An off-centre donor in a flat parabolic wire

The confinement has ω_x = 4. In effective atomic units and without spin, H = ½p² + 8(x − 2)² − 1/r. Enclose E, the lowest level with even parity under y → −y, in the 2D continuum.

Bounds, including intermediate ones, are rounded outwards (lower ones down, upper ones up), and each ε up to which W ≥ 0 is proved is rounded down. Gaps and percentages come from the printed numbers.

Expanded, H = H₀ − 1/r with H₀ = ½p² + 8x² − 32x + 32. Its normal modes have Ω = 4 along x, and motion along y is free. So its spectrum in the sector starts at E₀ = 2.

Dropping the harmonic terms leaves the Coulomb level n = 1/2, so E ≥ −2. Giving 0.43p² to the attraction puts its level n = 1/2 at −2/0.86. Then H₀ − 0.43p² starts at 2·√0.14 ≥ 0.7483. Together, E ≥ −1.5773. From above, the trial function e^(−λr) with n, abs(m) = 1/2, 0 has ⟨H⟩ = 0.5λ² − 2λ + 32 + 6/λ², and λ = 2.6 gives E ≤ 31.0676.

To prove E ≥ ε, show that H − ε has no negative eigenvalue. For a share t of the kinetic energy, write H − ε = [t(p² + λ²)/2 − 1/r] + W. The bracket is diagonal in the Sturmians, which are Coulomb functions with the common exponent λ and ⟨1/r⟩ = 1. Its entries are tλn − 1, with n = radial nodes + |m| + ½, so only the first few are negative. If W ≥ 0, then W ≥ WP(PWP)⁻¹PW for any projector P (Aronszajn), and with P on a few Sturmians that leaves a finite matrix. For one function φ, with w = ⟨s, Wφ⟩ on each Sturmian s, the determinant changes sign, so that one negative eigenvalue is lifted, if ⟨φ, Wφ⟩ + Σw²/(tλn − 1) < 0. Sturmians left out of a table have w = 0.

Take t = 0.52, λ = 2.2 and ε = 0.1. Then H₀ − 0.26p² starts at 2·√0.48 ≥ 1.3856. That is at least ε + tλ²/2 = 1.3584, so W ≥ 0. For the single Sturmian φ with n, abs(m) = 1/2, 0,
  Wφ = [0.528/r + 29.48 + 8x² − 32x]φ.
The table has each operator's element between s and φ at λ = 1. By scaling, w is their sum with the weights 29.48/2.2 = 13.4, 8/2.2³ ≈ 0.75131 and −32/2.2² ≈ −6.6116, plus 0.528 for s = φ.
s (n, abs(m)) | overlap | x² | x | w | tλn − 1 | w²/(tλn − 1)
1/2, 0 | 1/2 | 3/8 | 0 | 7.510 | −0.428 | −131.8
3/2, 0 | −1/2 | −9/8 | 0 | −7.545 | 0.716 | 79.51
3/2, 1 | 0 | 0 | 3/4 | −4.959 | 0.716 | 34.35
5/2, 0 | 0 | 9/8 | 0 | 0.8452 | 1.86 | 0.3841
5/2, 1 | 0 | 0 | −√3/4 | 2.863 | 1.86 | 4.407
5/2, 2 | 0 | 5√3/8 | 0 | 0.8133 | 1.86 | 0.3556
7/2, 0 | 0 | −3/8 | 0 | −0.2817 | 3.004 | 0.026
7/2, 2 | 0 | −√15/8 | 0 | −0.3637 | 3.004 | 0.044
The last column and ⟨φ, Wφ⟩ = 7.510 add up to −5.2 < 0. That lifts the bracket's only negative entry, so E ≥ 0.1.

Now P takes all Sturmians with n ≤ N. The upper bound is Rayleigh–Ritz's in the same shells, with its own λ, and both are checked in interval arithmetic.
N | functions | λ | t | lower | upper | gap/binding | seconds, given λ
1/2 | 1 | 2.3 | 0.49 | 0.1 | 32 | 84 | 0.01
3/2 | 3 | 3 | 0.21 | 0.83 | 10.8 | 26 | 0.01
5/2 | 6 | 2.9 | – | none found | 4.973 | – | 0.02
9/2 | 15 | 2.5 | 0.114 | 1.52 | 2.55 | 2.7 | 0.02
13/2 | 28 | 2.5 | 0.11 | 1.543 | 1.98 | 1.1 | 0.02
19/2 | 55 | 3 | 0.079 | 1.563 | 1.73 | 0.44 | 0.02
27/2 | 105 | 5 | 0.0304 | 1.586 | 1.639 | 0.14 | 0.05
39/2 | 210 | 5 | 0.0288 | 1.6102 | 1.6226 | 0.033 | 0.1
55/2 | 406 | 5 | 0.028 | 1.6183 | 1.62011 | 0.0048 | 0.3
71/2 | 666 | 6 | 0.02 | 1.61965 | 1.61990 | 6.6e-4 | 0.8
λ and t are only roughly tuned in each row, so a row can do worse than an earlier bound. The binding energy obeys 0.38010 ≤ E₀ − E ≤ 0.38035, and relative gaps use its lower end. The earlier lower bounds fall short of the best upper one by 952% (free atom), 841% (shared kinetic energy) and 400% (one-function projection). For a host like GaAs (mass 0.067, permittivity 12.5) the energy unit is 11.7 meV, so this level lies about 4.45 meV below E₀.

Keeping only the lowest angular momenta, at N = 39/2 and the same λ, with t searched afresh:
max abs(m) | its weight in ψ at N = 71/2 (uncertified) | lower | upper
0 | 0.2922 | 0.1 | 31
1 | 0.4029 | 0.90 | 7.3
2 | 0.1417 | 1.21 | 2.8
3 | 0.0618 | 1.37 | 1.97
4 | 0.0445 | 1.48 | 1.81

At N = 39/2 and λ = 5, a small t leaves more Sturmians with tλn < 1, and a large t makes W ≥ 0 fail sooner:
t | 1/(tλ) | W ≥ 0 is proved up to ε = | lower
0.003 | 66.7 | 1.9594 | none found
0.007 | 28.6 | 1.9054 | none found
0.02 | 10.0 | 1.7298 | 1.571
0.0288 | 6.94 | 1.6109 | 1.6102
0.057 | 3.51 | 1.2296 | 1.229

The best Ritz function's moments (uncertified), with the first trial's in brackets, are ⟨1/r⟩ ≈ 0.432 (5.20), ⟨x²⟩ ≈ 4.08 (0.111), ⟨y²⟩ ≈ 2.58 (0.111) and ⟨x⟩ ≈ 1.99 (0).

Varying the offset, which leaves E₀ the same:
offset | binding at least | at most
0.2 | 2.96907 | 2.96908
1.2 | 0.62809 | 0.62817
2 | 0.38010 | 0.38035
2.6 | 0.2979 | 0.3035